Searching for the best lower bound from a fixed number of operators: 4 electrons in 4 orbitals of pyruvic acid with its C2–C4 bond stretched to 2.70 Å

Pyruvic acid (C₃H₄O₃, SMILES CC(=O)C(=O)O, with its heavy atoms numbered from the left), with its C2–C4 bond stretched from 1.54 to 2.70 Å. Bond lengths in Å: C2–O3 1.20. We keep 4 electrons in 4 localized RHF/6-31G orbitals, and freeze the other 42. Filled in the mean field: 1 = π(C2–O3), 2 = σ(C2–C4). Empty: 3 = σ*(O3–C2–C4), 4 = π*(C2–O3).

Let a_p and b_p remove an up and a down electron from orbital p, and E_pq = a_p†a_q + b_p†b_q. Then H = Σ h_pq E_pq + ½ Σ (pq|rs) (E_pq E_rs − δ_qr E_ps) is defined by these rounded integrals, with h_pq = h_qp and (pq|rs) = (qp|rs) = (rs|pq). Any others are set to zero. That can drop small repulsion integrals, apart from their mean field, which we add to h. With that and the rounding, this H is only a model of the active space. Energies are in millihartree.
h11 = −1685, h22 = −1470, h33 = −1295, h44 = −1301, h14 = 23, h23 = 102, h34 = −1
(11|11) = 599, (11|22) = 249, (11|33) = 369, (11|44) = 519, (22|22) = 485, (22|33) = 406, (22|44) = 297, (33|33) = 447, (33|44) = 414, (44|44) = 561
(12|12) = 4, (13|13) = 10, (14|14) = 156, (23|23) = 131, (24|24) = 10, (34|34) = 20
(11|14) = −109, (11|23) = −89, (22|14) = 46, (22|23) = 70, (33|14) = 32, (33|23) = −32, (44|14) = 16, (44|23) = −114
(12|13) = −5, (12|24) = 5, (12|34) = −7, (13|24) = −6, (13|34) = 6, (14|23) = −22, (24|34) = −13

E₀ is the lowest energy of this finite-basis H for 4 electrons with total spin 0. ⟨H⟩ is linear in the moments γ_pq = ⟨E_pq⟩ and Γ(pq|rs) = ⟨E_pq E_rs⟩ − δ_qr γ_ps, the spin-free one- and two-electron reduced density matrices (RDMs). As H is real, we can take the state to be real, with γ_pq = γ_qp and Γ(pq|rs) = Γ(rs|pq) = Γ(qp|sr). Minimizing ⟨H⟩ over all values of the moments that meet a chosen set of necessary conditions is a semidefinite program, and gives a lower bound (the variational 2-RDM method, or bootstrap).

Our operators are the excitations E_pq, the triplet excitations M_pq = √6 b_p†a_q, the singlet pairs S_pq = b_q a_p + b_p a_q, the triplet pairs T_pq = √6 a_q a_p, the hole pairs S† and T†, and c_p = √2 a_p and c†. The square roots only clear fractions. Averaging a state over all directions of its spin leaves γ and Γ unchanged, so we always do so, for trial states too. Then γ and Γ determine the averages of our operators' products, through ⟨a_p†a_q⟩ = γ_pq/2, ⟨a_p†b_r†b_s a_q⟩ = [2Γ(pq|rs) + Γ(ps|rq)]/6 and ⟨a_p†a_r†a_s a_q⟩ = [Γ(pq|rs) − Γ(ps|rq)]/6, and the same with a and b exchanged.

The N-representability conditions that we impose are:
- Sum rules, two for the number of electrons and one for the total spin: Σ γ_pp = 4, Σ_r Γ(pq|rr) = 3γ_pq and Σ_r Γ(pr|rq) = 0.
- The square O†O has ⟨O†O⟩ ≥ 0 for every real combination O of the operators in a chosen basis, so that their moment matrix ⟨A†B⟩ is positive semidefinite. It has a block for each type of operator, and the constant 1 counts as type E. Complete blocks give the P (S, T), Q (S†, T†) and G (E, M) conditions.

For a cubic operator O, the three-body terms cancel in the anticommutator {O†, O} = O†O + OO†, which we take as its square. So ⟨{O†, O}⟩ ≥ 0 is one more condition on the same moments (Erdahl). Cubic operators in the basis get blocks of their own, with entries ⟨{A†, B}⟩. The blocks Ec and Ma hold the products E_pq c_r (spin 1/2) and M_pq a_r (spin 3/2), and if complete they give the T2 condition. Sc and Ta hold S_pq c_r (spin 1/2) and T_pq a_r (spin 3/2), and give T1. Not all are independent, as S_pq c_r + S_qr c_p + S_rp c_q = 0.

This H is small enough to diagonalize, so we do that first. To make a trial state, we take the main kets of the exact lowest state, and optimize and round their amplitudes. This trial state, which we don't normalize, gives an upper bound. In its kets, pq creates the singlet pair a_p†b_q† + a_q†b_p†, and pp creates a_p†b_p†.
ψ = 500|11 22⟩ − 88|22 44⟩ − 85|11 33⟩ + 18|14 22⟩ − 15|11 23⟩ + 15|33 44⟩ − 8|12 34⟩ − 4|14 33⟩ − 3|11 44⟩ − 3|22 33⟩ + 2|14 23⟩
Its energy is U ≈ −4288.881, and its correlation energy, counted from its first ket, is 51. The orbitals hold 1.94, 1.94, 0.06 and 0.06 electrons. By the gap we mean U minus the lower bound, and by a gain or loss a rise or fall of the lower bound. We also use E₀ to judge our progress and decide when to stop.

We start with every linear and quadratic operator in the basis. The bound is then −4290.182.

We may add 11 operators, and want the smallest gap. We first choose them greedily. At each step we look for single operators or small groups that would rule out the current minimizer, and shortlist them, mainly by cheap estimates that use ψ. We try each candidate by solving again, and keep the one that raises the bound most per operator. Those that we show or work through are picked afterwards: the winner, and a sample that favours large gains and violations. Choices are made before rounding, and ties or very near ties are broken arbitrarily. Gains, losses and computed bounds follow from the rounded gaps, so a very small gain or loss shows as zero. Moments, matrix entries, weights and other diagnostics are each rounded from unrounded values, so they can disagree in the last digits, or show as zero when small. Numbers are computed in floating point unless they are called proved. Proved bounds are rounded outwards, and the windows between them come from the printed numbers, as do percentages. By the minimizer we mean the optimal moments, taken near their analytic centre if they aren't unique.

In tables, O combines the new operators, and perhaps some already in the basis, so that its square has a negative average at the minimizer.

Steps 1 and 2, showing only what we keep:
step | gap | add | O | ⟨{O†, O}⟩ | in ψ | gain
1 | 1.301 | M12a4, M21a4, M22a3 | M21a4 + M22a3 + 0.3 M12a4 | −0.029 | 0.011 | 0.862
2 | 0.439 | M11a3 | M11a3 − 0.8 M22a3 − 0.3 M12a4 | −0.017 | 0.0086 | 0.050

The dual solution is a certificate: it writes ⟨H⟩ as the bound plus nonnegative terms, such as weighted squares. A term's slack is its value in ψ, so the slacks add up to the gap and show where the bound, or ψ, falls short. In a tight certificate, an operator's square can therefore have a large weight only if the operator nearly annihilates ψ. A certificate's split into squares isn't unique, so squares that we quote in different places can come from different splits. If a square averages to −v at the minimizer, forcing it up to zero should raise the bound by about kv²/2, where k is its stiffness. A new operator often gains more than that, since it allows other squares too. One extra solve gives the stiffness of every square: 1/k = gᵀ(∇²Φ)⁻¹g, where g is the gradient of that average with respect to the independent moments, and Φ = −μ Σ log det is the interior-point solver's barrier, summed over the blocks and scalar inequalities, at the central path's point with μ = gap/200.

Step 3. The gap is 0.389. We try 25 candidates, and show 8.
Slack in each block or other part of the certificate, leaving out any that rounds to zero: E 0.288, M 0.016, S 0.004, S† 0.070, Ma 0.011.
(a) The minimizer has Γ(12|31) = 0.049 (0.044 in ψ; coefficient −10 in ⟨H⟩, counting every term with this moment). For A = M11a2, B = M11a3 and C = M12a4,
⟨{A†, A}⟩ = 3γ11 − 3Γ(11|11) − Γ(11|22) − 2Γ(12|21) = 0.0065
⟨{A†, B}⟩ = −Γ(11|23) − 2Γ(12|31) = 0.0013, ⟨{B†, B}⟩ = 3γ11 − 3Γ(11|11) − Γ(11|33) − 2Γ(13|31) = 0.014
⟨{A†, C}⟩ = 3Γ(11|14) + Γ(12|24) − Γ(14|22) = 0.048, ⟨{B†, C}⟩ = Γ(12|34) − Γ(14|32) = 0.051, ⟨{C†, C}⟩ = 3γ11 − 2Γ(11|22) − 2Γ(11|44) − Γ(12|21) − Γ(14|41) + Γ(22|44) − Γ(24|42) = 0.29
So O = A + 0.6B − 0.3C has ⟨{O†, O}⟩ = −0.0080, against 0.0060 in ψ.
Adding M11a2 would give the enlarged matrix the lowest eigenvalue −0.0070, whose eigenvector's square has stiffness 2500, which suggests a gain of 0.061. It gains 0.052.
(b) The minimizer has Γ(24|42) = −0.053 (−0.061 in ψ; coefficient 10 in ⟨H⟩) and Γ(13|31) = −0.051 (−0.057 in ψ; coefficient 10 in ⟨H⟩). For A = M11a3, B = M42a4 and C = M12a4,
⟨{A†, A}⟩ = 3γ11 − 3Γ(11|11) − Γ(11|33) − 2Γ(13|31) = 0.0141
⟨{A†, B}⟩ = 0, ⟨{B†, B}⟩ = 3γ44 − Γ(22|44) − 2Γ(24|42) − 3Γ(44|44) = 0.0146
⟨{A†, C}⟩ = Γ(12|34) − Γ(14|32) = 0.0508, ⟨{B†, C}⟩ = 3γ14 − Γ(12|24) − 2Γ(14|22) − 3Γ(14|44) = 0.0470, ⟨{C†, C}⟩ = 3γ11 − 2Γ(11|22) − 2Γ(11|44) − Γ(12|21) − Γ(14|41) + Γ(22|44) − Γ(24|42) = 0.293
So O = A + 0.9B − 0.3C has ⟨{O†, O}⟩ = −0.0036, against 0.0042 in ψ.
Adding M42a4 would give eigenvalue −0.0034 and stiffness 6600, so we expect 0.038. It gains 0.043.
(c) For A = E13c2 and B = E13c3,
⟨{A†, A}⟩ = 2γ11 − Γ(11|22) + 2Γ(13|31) + Γ(22|33) = 0.00141
⟨{A†, B}⟩ = −Γ(11|23) − Γ(12|31) + Γ(23|33) = 0.061, ⟨{B†, B}⟩ = γ11 − Γ(11|33) + Γ(33|33) = 1.90
So O = A − 0.03B has ⟨{O†, O}⟩ = −0.00054, against 0.00075 in ψ.
Adding E13c2 and E13c3 would give eigenvalue −0.00054 and stiffness 30000, so we expect 0.004. They gain 0.005, though neither helps alone.
Gains from other candidates: M13a4 → 0.005; M41a3 → 0.019; M42a3 → 0.000; S11c3, S12c4 and S14c3 → 0.043; S13c2 and S22c1 → 0.011.
We keep M11a2, which takes two electrons from π(C2–O3) and σ(C2–C4) and puts one into π(C2–O3).

Step 4. The gap is 0.337. We try 23 candidates, and show 11.
Terms with most slack, taking at most one from each block: the square of E14 − 0.38 E11 − 0.29 E44 + 0.68 + … with weight 228 has 0.15; the square of S22† + 0.49 S23† − 0.18 S11† + 0.16 S33† + … with weight 64 has 0.039.
(a) The minimizer has Γ(14|22) = 0.106 (0.110 in ψ; coefficient 92 in ⟨H⟩) and Γ(14|32) = −0.024 (−0.020 in ψ; coefficient −44 in ⟨H⟩). For A = M42a4, B = M41a3, C = M12a4 and D = M41a2,
⟨{A†, A}⟩ = 3γ44 − Γ(22|44) − 2Γ(24|42) − 3Γ(44|44) = 0.0128
⟨{A†, B}⟩ = Γ(12|34) − Γ(14|32) = 0.0523, ⟨{B†, B}⟩ = 3γ44 + Γ(11|33) − 2Γ(11|44) − Γ(13|31) − Γ(14|41) − 2Γ(33|44) − Γ(34|43) = 0.348
⟨{A†, C}⟩ = 3γ14 − Γ(12|24) − 2Γ(14|22) − 3Γ(14|44) = 0.0481, ⟨{B†, C}⟩ = 0, ⟨{C†, C}⟩ = 3γ11 − 2Γ(11|22) − 2Γ(11|44) − Γ(12|21) − Γ(14|41) + Γ(22|44) − Γ(24|42) = 0.35
⟨{A†, D}⟩ = Γ(12|24) − Γ(14|22) + 3Γ(14|44) = −0.195, ⟨{B†, D}⟩ = Γ(11|23) − Γ(12|31) − 2Γ(23|44) − Γ(24|43) = −0.16, ⟨{C†, D}⟩ = 3Γ(14|14) = −1.02, ⟨{D†, D}⟩ = 3γ44 + Γ(11|22) − 2Γ(11|44) − Γ(12|21) − Γ(14|41) − 2Γ(22|44) − Γ(24|42) = 5.63
So O = A − 0.14B − 0.1C + 0.01D has ⟨{O†, O}⟩ = −0.0020, against 0.00067 in ψ.
Adding M41a2, M41a3 and M42a4 would give eigenvalue −0.0025 and stiffness 9700, so we expect 0.030. They gain 0.095, and separately they gain 0.004, 0.005 and 0.017.
(b) For A = M21a4, B = M11a3 and C = M13a4,
⟨{A†, A}⟩ = 3γ22 − 2Γ(11|22) + Γ(11|44) − Γ(12|21) − Γ(14|41) − 2Γ(22|44) − Γ(24|42) = 0.00054
⟨{A†, B}⟩ = −2Γ(12|43) − Γ(13|42) = −0.00215, ⟨{B†, B}⟩ = 3γ11 − 3Γ(11|11) − Γ(11|33) − 2Γ(13|31) = 0.0140
⟨{A†, C}⟩ = −3Γ(12|13) = 0.0001, ⟨{B†, C}⟩ = 3Γ(11|14) + Γ(13|34) − Γ(14|33) = 0.196, ⟨{C†, C}⟩ = 3γ11 − 2Γ(11|33) − 2Γ(11|44) − Γ(13|31) − Γ(14|41) + Γ(33|44) − Γ(34|43) = 5.63
So O = A + 0.3B − 0.01C has ⟨{O†, O}⟩ = −0.00011, against 0.000029 in ψ.
Adding M13a4 would give eigenvalue −0.00011 and stiffness 92000, so we expect 0.001. It gains 0.001.
Gains from other candidates: M13a4 and M31a4 → 0.011; M31a4 → 0.007; M32a3 → 0.017; M41a2 → 0.004; M41a3 → 0.005; M41a3 and M42a4 → 0.027; M42a4 → 0.017; S11c4 → 0.001; S11c4 and S22c4 → 0.011.
We keep M41a2, M41a3 and M42a4. To see why M42a4 and M41a2 go together, note that M42a4|14 22⟩ = −M41a2|11 22⟩. These kets have amplitudes 18 and 500 in ψ, so they cancel in M42a4 + 0.036 M41a2. Its square averages to 0.0050 in ψ, against 0.012 for M42a4 alone. The new certificate has M41a2 in the square of M42a4 + 0.72 M11a2 + 0.28 M11a3 + 0.03 M41a2 + …, with weight 45, and its cross terms with M41a2 supply 8.7 of the coefficient 32 of Γ(14|44) in ⟨H⟩.

Step 5. The gap is 0.242. We try 24 candidates, and show 6.
Slack by part: E 0.130, M 0.024, S 0.019, S† 0.028, Ma 0.041.
Terms with most slack: the square of E23 − 0.2 E14 + 0.18 E32 + 0.06 E11 + … with weight 196 has 0.09; the square of M42a4 + 0.44 M11a2 + 0.26 M22a3 + 0.24 M11a3 + … with weight 61 has 0.038; the square of S22† + 0.46 S23† − 0.46 S11† + 0.15 S33† + … with weight 44 has 0.024.
For A = M22a3, B = M11a3, C = M41a3 and D = M13a4,
⟨{A†, A}⟩ = 3γ22 − 3Γ(22|22) − Γ(22|33) − 2Γ(23|32) = 0.00308
⟨{A†, B}⟩ = −Γ(11|22) − 2Γ(12|21) = −0.00444, ⟨{B†, B}⟩ = 3γ11 − 3Γ(11|11) − Γ(11|33) − 2Γ(13|31) = 0.01375
⟨{A†, C}⟩ = −2Γ(12|24) − Γ(14|22) = −0.0015, ⟨{B†, C}⟩ = 3γ14 − 3Γ(11|14) − Γ(13|34) − 2Γ(14|33) = −0.0452, ⟨{C†, C}⟩ = 3γ44 + Γ(11|33) − 2Γ(11|44) − Γ(13|31) − Γ(14|41) − 2Γ(33|44) − Γ(34|43) = 0.351
⟨{A†, D}⟩ = 2Γ(12|24) + Γ(14|22) = 0.0015, ⟨{B†, D}⟩ = 3Γ(11|14) + Γ(13|34) − Γ(14|33) = 0.1970, ⟨{C†, D}⟩ = 3Γ(14|14) = −1.02, ⟨{D†, D}⟩ = 3γ11 − 2Γ(11|33) − 2Γ(11|44) − Γ(13|31) − Γ(14|41) + Γ(33|44) − Γ(34|43) = 5.62
So O = A + 0.7B + 0.05C − 0.016D has ⟨{O†, O}⟩ = −0.00023, against 0.000080 in ψ.
Adding M13a4 would give eigenvalue −0.00018 and stiffness 450000, so we expect 0.007. It gains 0.009.
Other candidates:
add | lowest eigenvector of the enlarged matrix | eigenvalue −v | eigenvector's square in ψ | k | kv²/2 | gain
M12a3 | 0.7 M12a3 − 0.5 M11a2 − 0.4 M42a4 + 0.2 M22a3 + … | −0.00075 | 0.00042 | 1000 | <0.001 | 0.000
M21a2, M31a2, M41a4 | 0.9 M21a2 − 0.4 M41a4 + 0.2 M22a3 − 0.09 M11a2 + … | −0.00086 | 0.000048 | 7500 | 0.003 | 0.015
M31a4 | 0.9 M31a4 − 0.4 M11a3 + 0.1 M21a4 + 0.06 M12a4 + … | −0.00086 | 0.00028 | 40000 | 0.015 | 0.017
S11c4, S22c4, S44c1 | 0.9 S11c4 + 0.4 S44c1 − 0.04 S22c4 | −0.0011 | 0.00014 | 97000 | 0.059 | 0.047
S11c4, S33c1, S44c1 | 0.8 S11c4 + 0.7 S44c1 − 0.03 S33c1 | −0.0010 | 0.00026 | 130000 | 0.065 | 0.034
We keep M31a4, which takes two electrons from π(C2–O3) and π*(C2–O3) and puts one into σ*(O3–C2–C4). Since M31a4 takes an electron from the nearly empty π*(C2–O3), and its adjoint takes an electron from the nearly empty σ*(O3–C2–C4), both nearly annihilate ψ, and its square averages to only 0.0004 there. The new certificate has M31a4 in the square of M31a4 − 0.49 M22a3 + 0.48 M11a2 + 0.06 M21a4 + …, with weight 53, and its cross terms with M31a4 supply −6.8 of the coefficient −10 of Γ(12|31) in ⟨H⟩.

Step 6. The gap is 0.225. We try 21 candidates, and show 10.
(a) The minimizer has Γ(11|14) = 0.06900 (0.06870 in ψ; coefficient −218 in ⟨H⟩). For A = S11c4 and B = S44c1,
⟨{A†, A}⟩ = 8 − 8γ11 − 4γ44 + 4Γ(11|11) + 4Γ(11|44) = 0.0003
⟨{A†, B}⟩ = 4γ14 − 4Γ(11|14) − 4Γ(14|44) = −0.00112, ⟨{B†, B}⟩ = 8 − 4γ11 − 8γ44 + 4Γ(11|44) + 4Γ(44|44) = 0.0012
So O = A + 0.7B has ⟨{O†, O}⟩ = −0.00068, against 0.00080 in ψ.
Adding S11c4 and S44c1 would give eigenvalue −0.00049 and stiffness 130000, so we expect 0.016. They gain 0.010, though neither helps alone.
(b) The minimizer has Γ(11|33) = 0.118 (0.113 in ψ). For A = M22a3, B = M31a4, C = M11a3 and D = M13a4,
⟨{A†, A}⟩ = 3γ22 − 3Γ(22|22) − Γ(22|33) − 2Γ(23|32) = 0.00295
⟨{A†, B}⟩ = 0, ⟨{B†, B}⟩ = 3γ33 − 2Γ(11|33) + Γ(11|44) − Γ(13|31) − Γ(14|41) − 2Γ(33|44) − Γ(34|43) = 0.00054
⟨{A†, C}⟩ = −Γ(11|22) − 2Γ(12|21) = −0.00429, ⟨{B†, C}⟩ = −3Γ(13|43) = 0.00191, ⟨{C†, C}⟩ = 3γ11 − 3Γ(11|11) − Γ(11|33) − 2Γ(13|31) = 0.01370
⟨{A†, D}⟩ = 2Γ(12|24) + Γ(14|22) = 0.0016, ⟨{B†, D}⟩ = −3Γ(13|13) = 0.0381, ⟨{C†, D}⟩ = 3Γ(11|14) + Γ(13|34) − Γ(14|33) = 0.1967, ⟨{D†, D}⟩ = 3γ11 − 2Γ(11|33) − 2Γ(11|44) − Γ(13|31) − Γ(14|41) + Γ(33|44) − Γ(34|43) = 5.62
So O = A − B + 0.7C − 0.02D has ⟨{O†, O}⟩ = −0.00028, against 0.000043 in ψ.
Adding M13a4 would give eigenvalue −0.00015 and stiffness 240000, so we expect 0.003. It gains 0.004.
Gains from other candidates: M11a4 → 0.000; M12a3 → 0.000; M21a3 → 0.000; M31a2 → 0.000; M33a4 → 0.000; M42a3 → 0.000; S11c4 and S12c3 → 0.003; S11c4 and S22c4 → 0.009.
We keep S11c4 and S44c1. Since S11c4 takes an electron from the nearly empty π*(C2–O3), and its adjoint puts an electron into the nearly full π(C2–O3), both nearly annihilate ψ, and its square averages to only 0.0005 there. The new certificate has S11c4 in the square of S11c4 + 0.65 S44c1, with weight 19, and its cross terms with S11c4 supply −98 of the coefficient −218 of Γ(11|14) in ⟨H⟩.

With 11 operators added, the bound is −4289.096 and the gap is 0.215.

Later choices can make earlier ones redundant, so we next try swaps. We take out each of the added operators in turn, try up to 20 likely others in its place, and list the best of them. For up to seven rounds we make the best swap, unless it gains very little. After the first round, a table may show only the best swap and a random sample of the others.

Swap 1. The gap is 0.215.
take out | gap without it | put in | gap then
M11a2 | 0.257 | M32a3 | 0.215
M11a3 | 0.221 | S22c4 | 0.196
M12a4 | 0.277 | M13a4 | 0.217
M21a4 | 0.225 | S22c4 | 0.198
M22a3 | 0.227 | S22c4 | 0.203
M31a4 | 0.227 | S22c4 | 0.195
M41a2 | 0.282 | M13a4 | 0.218
M41a3 | 0.274 | M13a4 | 0.228
M42a4 | 0.300 | M32a3 | 0.215
S11c4 | 0.225 | M13a4 | 0.221
S44c1 | 0.225 | S22c4 | 0.216
Without M31a4, the minimizer has this moment matrix. For A = S11c4 and B = S22c4,
⟨{A†, A}⟩ = 8 − 8γ11 − 4γ44 + 4Γ(11|11) + 4Γ(11|44) = 0.00041
⟨{A†, B}⟩ = 4Γ(12|12) = 0.0212, ⟨{B†, B}⟩ = 8 − 8γ22 − 4γ44 + 4Γ(22|22) + 4Γ(22|44) = 0.47
So O = A − 0.05B has ⟨{O†, O}⟩ = −0.00054, against 0.00013 in ψ.
We swap M31a4 for S22c4.

Swap 2. The gap is 0.195.
take out | gap without it | put in | gap then
M11a2 | 0.313 | M32a3 | 0.195
M11a3 | 0.209 | S34c2 | 0.194
M12a4 | 0.309 | M13a4 | 0.235
M21a4 | 0.213 | S33c1 | 0.196
M22a3 | 0.255 | M43a4 | 0.195
M41a2 | 0.273 | M13a4 | 0.203
M41a3 | 0.260 | M13a4 | 0.208
M42a4 | 0.283 | M32a3 | 0.195
S11c4 | 0.242 | M31a4 | 0.225
S22c4 | 0.227 | S33c1 | 0.208
S44c1 | 0.222 | M31a4 | 0.216
These swaps would gain very little, if anything, so we stop.

A greedy search favours the blocks that it has already opened. So for each block that lacks more than 4 operators at the start, we also try filling it first, and using the others only once it stops gaining. In both stages we undo any last steps that gain little per operator. These are the operators picked, with the gap after each:
Block Ec first: E12c3 and E43c3 → 0.783; E13c2 → 0.563; E21c3 → 0.453; E13c3 → 0.424; E43c2 → 0.407; E23c1 → 0.382; E21c1, E21c4, E24c1 and E34c1 → 0.345.
Block Ma first: M12a4, M21a4 and M22a3 → 0.439; M11a3 → 0.389; M11a2 → 0.337; M41a2, M41a3 and M42a4 → 0.242; M31a4 → 0.225; M13a4 → 0.221.
Block Sc first: S33c1 and S34c2 → 0.783; S24c3 and S44c1 → 0.392; S14c2, S34c1 and S44c2 → 0.337; S11c2 → 0.315; S12c4 → 0.286; S11c4 → 0.264; S11c3 → 0.221.
We also try a beam search, with a tighter shortlist. It extends each basis by only its most promising candidates, and keeps the best four such bases of each size, counting those with equal gaps as one. It picks these, with the gap after each: M21a4 → 1.300; M11a3, M12a4 and M22a3 → 0.389; M11a2 → 0.337; M41a2, M41a3 and M42a4 → 0.242; S11c4, S22c4 and S44c1 → 0.195.

We can also work downwards, by completing blocks and then repeatedly dropping the new operators that the certificate needs least, until few enough are left:
blocks completed | new operators | gap with them all | left after pruning | gap
Ec | 64 | 0.020 | E11c2, E14c2, E14c3, E22c2, E22c3, E23c2, E23c3, E32c3, E43c1, E43c4, E44c2 | 0.986
Ma | 24 | 0.147 | M11a2, M11a3, M12a3, M12a4, M13a4, M21a3, M31a2, M31a3, M32a4, M41a2, M42a3 | 0.188
Sc | 24 | 0.147 | S11c3, S13c4, S14c3, S22c1, S23c1, S23c4, S33c1, S33c2, S33c4, S44c2, S44c3 | 0.286
all | 116 | 0.020 | E12c1, E13c4, E14c2, E14c3, E22c2, E22c3, E23c3, E24c4, E32c3, E42c4, E43c4 | 0.777

The best choice that we kept is M11a2, M11a3, M12a3, M12a4, M13a4, M21a3, M31a2, M31a3, M32a4, M41a2 and M42a3, with a gap of 0.188 against the greedy 0.215. It has 4 operators in common with the greedy choice.

Completing every cubic block would leave a gap of 0.020.

The sum-of-squares certificate for the conditions that we chose, rounded to rational numbers and verified in exact arithmetic, proves E₀ ≥ −4289.069. These are some of its main squares:
weight | operator | slack
115 | S44 + 0.29 S14 + 0.17 S11 − 0.06 S23 + … | 0.004
96 | M23 + 0.63 M44 + 0.44 M33 − 0.16 M32 + … | 0.053
59 | E14 − 0.77 E23 + 0.57 E44 − 1 + … | 0.040
54 | S11† − 0.22 S14† + 0.17 S44† + 0.1 S22† + … | 0.004
100 | M31a3 − 0.12 M32a4 − 0.05 M21a3 + 0.04 M31a2 + … | 0.028
74 | M11a2 + 0.63 M11a3 − 0.15 M12a4 + … | 0.013
Note that M31a3|11 23⟩ = M31a2|11 22⟩. These kets have amplitudes −15 and 500 in ψ, so they cancel in M31a3 + 0.03 M31a2. Its square averages to 0.0048 in ψ, against 0.010 for M31a3 alone.

With the trial state, we have proved −4289.069 ≤ E₀ ≤ −4288.881, a window of 0.188, or 0.37% of ψ's correlation energy. Our earlier diagonalization gave E₀ ≈ −4288.884, so the lower bound is off by 0.185 and the upper by 0.003.